Barta's bound for the XXZ model on a 14-site fragment of the honeycomb lattice

For 14 spins 1/2, H = Σ (SᵢˣSⱼˣ + SᵢʸSⱼʸ + 2 SᵢᶻSⱼᶻ) over 15 bonds: 1–2, 1–6, 2–7, 3–4, 3–8, 4–9, 5–6, 6–11, 7–8, 7–12, 8–13, 9–10, 9–14, 11–12, 13–14. Bound the lowest energy E with total Sᶻ = 0, and the step from E to the lowest energy with Sᶻ = 1.

Bounds are rounded outwards (lower ones down, upper ones up) unless marked “about”, and the stars' minima are rounded down. Errors and the step's range come from the printed bounds.

Rotating the sublattice {1,3,5,7,9,11,13} by π about z (Marshall) makes every exchange element −1/2, so E ≥ min Hψ/ψ for any ψ > 0 on the 3432 configurations with 7 spins down. If a counts antiparallel bonds, ψ = 1 has Hψ/ψ = 7.5 − 1.5a. As a is at most 15 and averages 15×2×7×7/(14×13) = 105/13, −15 ≤ E ≤ −4.615.

Take ψ = tᵃ with t = 1.57. Exchanging an antiparallel bond's spins adds −½t^(the change in a) to the diagonal energy. The worst configuration at each a:
a | configurations | down spins of the worst | Hψ/ψ
15 | 2 | {1,3,5,7,9,11,13} | −7.5 − ½(6t⁻² + 8t⁻³ + t⁻⁴) ≥ −9.834
13 | 30 | {2,3,5,7,9,11,13} | −5.5 − ½(t² + 1 + 2t⁻¹ + 5t⁻² + 4t⁻³) ≥ −9.401
12 | 72 | {1,3,5,7,8,9,11} | −4.5 − ½(t³ + 1 + 3t⁻¹ + 4t⁻² + 3t⁻³) ≥ −9.090
11 | 222 | {1,3,5,8,9,11,13} | −3.5 − ½(t⁴ + 4 + 2t⁻² + 4t⁻³) ≥ −9.461
10 | 456 | {2,3,5,7,8,9,11} | −2.5 − ½(t³ + t² + t + 2 + 2t⁻¹ + 2t⁻² + t⁻³) ≥ −8.625
9 | 642 | {1,3,6,8,9,11,13} | −1.5 − ½(t⁴ + 3t² + 2 + t⁻² + 2t⁻³) ≥ −9.697
8 | 712 | {2,4,6,7,9,10,12} | −0.5 − ½(t⁴ + t³ + t² + 2 + t⁻² + 2t⁻³) ≥ −8.167
7 | 602 | {1,3,6,8,10,11,13} | 0.5 − ½(t⁴ + 6t²) ≥ −9.933
6 | 376 | {2,4,5,7,9,10,12} | 1.5 − ½(t⁴ + t³ + 4t²) ≥ −8.403
5 | 230 | {1,2,4,7,9,10,12} | 2.5 − ½(t⁴ + 2t³ + 2t²) ≥ −6.873
4 | 80 | {1,2,3,5,6,7,8} | 3.5 − ½(3t³ + t²) ≥ −3.538
3 | 6 | {1,2,6,7,10,11,12} | 4.5 − ½(t⁴ + 2t²) ≥ −1.003
1 | 2 | {1,2,5,6,7,11,12} | 6.5 − ½(t⁴) ≥ 3.462
So E ≥ −9.933. Raising t worsens the row a = 7, and lowering it a = 15. Numerically, those values of a hold 0.062% and 52% of the true state's weight.

For comparison, a star of d bonds with Sᶻ = m has its lowest level at −Δ/4 − ½√((d+1)²/4 + (Δ² − 1)m²) if |m| ≤ (d − 1)/2, where Δ = 2 is the zz coupling. Its polarized states, at Δd/4, lie higher. H is the sum of the stars of 1, 2 and 3 bonds around {1,3,5,7,9,11,13}, with the minima −0.5 − 2/4, −0.5 − ½√(1.5² + 3×0.5²) and −0.5 − ½√(2² + 3×1²), so E ≥ −1 − 4×1.367 − 2×1.823 = −10.114.

The eigenvector certifies −8.94616 ≤ E ≤ −8.94615. Barta's and Rayleigh's bounds, each optimized, with parameters counted after symmetry and errors relative to that upper end:
  tᵃ (1 parameter): −9.851 (10%) and −8.479 (5.2%)
  a factor per bond (5 parameters): −9.565 (6.9%) and −8.603 (3.8%)
  + pairs at distance 2 (11 parameters): −9.349 (4.5%) and −8.697 (2.8%)
  + all pairs (23 parameters, 0.3 s): −9.104 (1.8%) and −8.894 (0.58%)
Rayleigh's best t is about 2.199, and at its unrounded value Barta's bound is about −25.7.

With 6 spins down, such functions give [−8.588, −8.42]. So by them alone the step lies between −8.588 + 8.894 = 0.306 and −8.42 + 9.104 = 0.684. That sector's eigenvector certifies [−8.43651, −8.43650], and the two eigenvectors narrow the difference to [0.50964, 0.50966].